Kambe's coupling scheme for a Heisenberg magnet on a square

Site i has spin sᵢ and spin vector Sᵢ (ħ = 1). Find the lowest eigenvalue E₀, and the fields h at which the magnetization jumps when −hΣᵢ Sᵢᶻ is added, for
  (a) H = S₁·S₃ + S₁·S₄ + S₂·S₃ + S₂·S₄, with all spins 1/2
  (b) H = S₁·S₃ + S₁·S₄ + S₂·S₃ + S₂·S₄, with all spins 3/2

(a) Let A = S₁ + S₂, B = S₃ + S₄, S = A + B. Then
  H = A·B = −(1/2)A² − (1/2)B² + (1/2)S².
These squares commute, a group of spin p has the square p(p + 1), and only the triangle rule ties their spins. For each spin of each group, keep the least sum of the terms within it, with the spins of its two parts that reach it:
  For A, spin 0 gives 0; 1 gives −1
  For B, spin 0 gives 0; 1 gives −1
  For S, spin 0 from (1, 1) gives −1 − 1 = −2; 1 from (1, 1) gives −1 − 1 + 1 = −1; 2 from (1, 1) gives −1 − 1 + 3 = 1

So E₀ = −2, at total spin 0. Every square is at its own optimum. The slopes of the lower convex hull of the last line are the fields: the magnetization jumps to 1 at h = 1 and to 2 at h = 2.

(b) With the same groups,
  H = A·B = −(1/2)A² − (1/2)B² + (1/2)S².
The least partial sums are
  For A, spin 0 gives 0; 1 gives −1; 2 gives −3; 3 gives −6
  For B, spin 0 gives 0; 1 gives −1; 2 gives −3; 3 gives −6
  For S, spin 0 from (3, 3) gives −6 − 6 = −12; 1 from (3, 3) gives −6 − 6 + 1 = −11; 2 from (3, 3) gives −6 − 6 + 3 = −9; 3 from (3, 3) gives −6 − 6 + 6 = −6; 4 from (3, 3) gives −6 − 6 + 10 = −2; 5 from (3, 3) gives −6 − 6 + 15 = 3; 6 from (3, 3) gives −6 − 6 + 21 = 9

So E₀ = −12, at total spin 0. Every square is at its own optimum. The magnetization jumps to 1 at h = 1, to 2 at h = 2, to 3 at h = 3, to 4 at h = 4, to 5 at h = 5 and to 6 at h = 6.